Stacking of close-packed layers, with J₁, J₂, J₃, J₄ and J₅

An infinite stack of close-packed layers has each layer in position A, B or C, unlike the one below. Let σᵢ = +1 if the step to layer i is A→B, B→C or C→A, and −1 otherwise. The energy is the sum over i of w = −J₁σᵢ₋₁σᵢ − J₂σᵢ₋₂σᵢ − J₃σᵢ₋₃σᵢ − J₄σᵢ₋₄σᵢ − J₅σᵢ₋₅σᵢ. Bound the least energy per layer, E₀, over all sequences, for (J₁, J₂, J₃, J₄, J₅) = (−2, −1, −2, −3, −1), (−1, −2, 2, −2, −2) and (−2, −3, −1, −2, −1).

Call a layer h if its two neighbours have the same position, and c otherwise. Then σ changes sign exactly at the h layers, so the letters fix every term. A sequence is a walk v → v′ on 16 states, the last four symbols, and w(x) is the cost of appending x. For any function u, u(v′) − u(v) telescopes, so E₀ ≥ min [w + u(v′) − u(v)] over all steps. Any cycle's mean cost is an upper bound, and the best u reaches the minimum mean cycle.

For (−2, −1, −2, −3, −1), no step is cheaper than appending h to cccc, so E₀ ≥ −2 − 1 − 2 − 3 − 1 = −9.

v | w(c) | w(h)
cccc | 9 | −9
ccch | −5 | 5
cchc | −3 | 3
cchh | 7 | −7
chcc | 1 | −1
chch | 3 | −3
chhc | 5 | −5
chhh | −1 | 1
hccc | 7 | −7
hcch | −3 | 3
hchc | −1 | 1
hchh | 5 | −5
hhcc | 3 | −3
hhch | 1 | −1
hhhc | 3 | −3
hhhh | 1 | −1

Write the state as abde, with c = +1 and h = −1. A linear program finds the best polynomial u of each degree.
Karp's algorithm finds the cycle (ccch) = 8H, which gives E₀ ≤ −7/2. Gaps are relative to the full range of the energy per layer, from the minimum to the maximum mean cycle, 25/2.
Degree 1, 4 coefficients: u = (−2a − 6b − 6d − 5e)/2 gives E₀ ≥ −4, a gap of 4.0%.
Degree 2, 10 coefficients: u = (−7a − 22b − 22d − 19e − ab − 3bd − 3de)/8 gives E₀ ≥ −7/2. Then no excess Δ = w + u(v′) − u(v) + 7/2 is negative:

v | u | Δ(c) | Δ(h)
cccc | −77/8 | 25/2 | 0
ccch | −33/8 | 0 | 14
cchc | −21/8 | 0 | 23/2
cchh | 11/8 | 23/2 | 3/2
chcc | −25/8 | 0 | 7/2
chch | 19/8 | 7/2 | 3/2
chhc | 19/8 | 9/2 | 0
chhh | 51/8 | 0 | 6
hccc | −61/8 | 17/2 | 0
hcch | −17/8 | 0 | 10
hchc | −5/8 | 0 | 15/2
hchh | 27/8 | 15/2 | 3/2
hhcc | −13/8 | 1/2 | 0
hhch | 31/8 | 0 | 2
hhhc | 31/8 | 1 | 1/2
hhhh | 63/8 | 1/2 | 5/2

Δ vanishes along ccch → cchc → chcc → hccc → ccch, which repeats (ccch), the polytype 8H with layers ABCABACB, so E₀ = (J₃ + 2J₄ + J₅ − J₁)/2 = −7/2. No other cycle ties. A cheapest fault, …(ccch) cchccch (ccch)…, pays 7/2 on chcc → hcch. Now vary J₃ alone. As E₀ is concave, certificates at the crossings and limits (not shown) prove the whole table.

a ground state | E₀ | range
(cch) = 6H | (3J₃ − 1)/3 | J₃ ≤ −13/3
(ccch) = 8H | (J₃ − 5)/2 | −13/3 ≤ J₃ ≤ −1
(chhh) = 8H | (−7 − J₃)/2 | −1 ≤ J₃ ≤ 7/3
(chh) = 9R | (−7 − 3J₃)/3 | J₃ ≥ 7/3

For (−1, −2, 2, −2, −2), no step is cheaper than appending h to chhc, so E₀ ≥ −1 − 2 − 2 − 2 − 2 = −9.

v | w(c) | w(h)
cccc | 5 | −5
ccch | −3 | 3
cchc | 1 | −1
cchh | 1 | −1
chcc | −3 | 3
chch | 5 | −5
chhc | 9 | −9
chhh | −7 | 7
hccc | 1 | −1
hcch | 1 | −1
hchc | 5 | −5
hchh | −3 | 3
hhcc | 1 | −1
hhch | 1 | −1
hhhc | 5 | −5
hhhh | −3 | 3

Degree 1, 4 coefficients: u = (−6a − 6b − d − 2e)/3 gives E₀ ≥ −13/3. Then no excess Δ = w + u(v′) − u(v) + 13/3 is negative:

v | u | Δ(c) | Δ(h)
cccc | −5 | 28/3 | 2/3
ccch | −11/3 | 2/3 | 8
cchc | −13/3 | 26/3 | 8
cchh | −3 | 8 | 22/3
chcc | −1 | 4/3 | 26/3
chch | 1/3 | 26/3 | 0
chhc | −1/3 | 50/3 | 0
chhh | 1 | 0 | 46/3
hccc | −1 | 4/3 | 2/3
hcch | 1/3 | 2/3 | 0
hchc | −1/3 | 26/3 | 0
hchh | 1 | 0 | 22/3
hhcc | 3 | 4/3 | 2/3
hhch | 13/3 | 2/3 | 0
hhhc | 11/3 | 26/3 | 0
hhhh | 5 | 0 | 22/3

Δ vanishes along hchh → chhc → hhch → hchh, which repeats (chh), the polytype 9R with layers ABCBCACAB, so E₀ = (J₁ + J₂ − 3J₃ + J₄ + J₅)/3 = −13/3. No other cycle ties. A cheapest fault, …(chh) chchh (chh)…, pays 2/3 on hhch → hchc. Now vary J₂ alone.

a ground state | E₀ | range
(ch) = 4H | 2 + J₂ | J₂ ≤ −25/2
(chchh) = 10H | (3J₂ − 15)/5 | −25/2 ≤ J₂ ≤ −5/2
(chh) = 9R | (J₂ − 11)/3 | −5/2 ≤ J₂ ≤ 11/4
(cccch) = 10H | (−11 − J₂)/5 | 11/4 ≤ J₂ ≤ 4
(h) = 2H | 1 − J₂ | J₂ ≥ 4

For (−2, −3, −1, −2, −1), no step is cheaper than appending h to cccc, so E₀ ≥ −2 − 3 − 1 − 2 − 1 = −9.

v | w(c) | w(h)
cccc | 9 | −9
ccch | −5 | 5
cchc | 1 | −1
cchh | 3 | −3
chcc | 3 | −3
chch | 1 | −1
chhc | 7 | −7
chhh | −3 | 3
hccc | 7 | −7
hcch | −3 | 3
hchc | 3 | −3
hchh | 1 | −1
hhcc | 5 | −5
hhch | −1 | 1
hhhc | 5 | −5
hhhh | −1 | 1

Karp's algorithm finds the cycle (chchhh) = 6H, which gives E₀ ≤ −7/3. Gaps are relative to the full range, 34/3.
Degree 1, 4 coefficients: u = −a − 2d − 2e gives E₀ ≥ −5, a gap of 24%.
Degree 2, 10 coefficients: u = (3ad + 3be − 10a − 17b − 20d − 23e − 6ab − 18bd − 21de)/13 gives E₀ ≥ −35/13, a gap of 3.2%.
Degree 3, 14 coefficients: u = (ad + ae + be + ade − 11a − 17b − 22d − 22e − 4ab − 19bd − 20de − 4abd − 5bde)/12 gives E₀ ≥ −7/3. Then no excess Δ = w + u(v′) − u(v) + 7/3 is negative:

v | u | Δ(c) | Δ(h)
cccc | −10 | 34/3 | 2/3
ccch | −8/3 | 4/3 | 32/3
cchc | 4/3 | 0 | 4
cchh | 2/3 | 14/3 | 0
chcc | −2 | 0 | 2
chch | 4 | 8/3 | 0
chhc | 0 | 22/3 | 0
chhh | 4/3 | 0 | 22/3
hccc | −22/3 | 20/3 | 0
hcch | 2/3 | 0 | 16/3
hchc | 10/3 | 0 | 0
hchh | 8/3 | 2/3 | 0
hhcc | −2 | 2 | 0
hhch | 14/3 | 0 | 4/3
hhhc | 2 | 10/3 | 0
hhhh | 10/3 | 0 | 10/3

Δ vanishes along chhh → hhhc → hhch → hchc → chch → hchh → chhh, which repeats (chchhh), the polytype 6H with layers ABCBAB, so E₀ = (J₁ + J₂ − J₃ + J₄ + J₅)/3 = −7/3. No other cycle ties. A cheapest fault, …(chchhh) chchhchchhh (chchhh)…, pays 2/3 on hchh → chhc. Now vary J₂ alone.

a ground state | E₀ | range
(ch) = 4H | 2 + J₂ | J₂ ≤ −6
(chchh) = 10H | (3J₂ − 2)/5 | −6 ≤ J₂ ≤ −7/2
(chchhh) = 6H | (J₂ − 4)/3 | −7/2 ≤ J₂ ≤ −2
(ccch) = 8H | −2 | −2 ≤ J₂ ≤ 0
(h) = 2H | −2 − J₂ | J₂ ≥ 0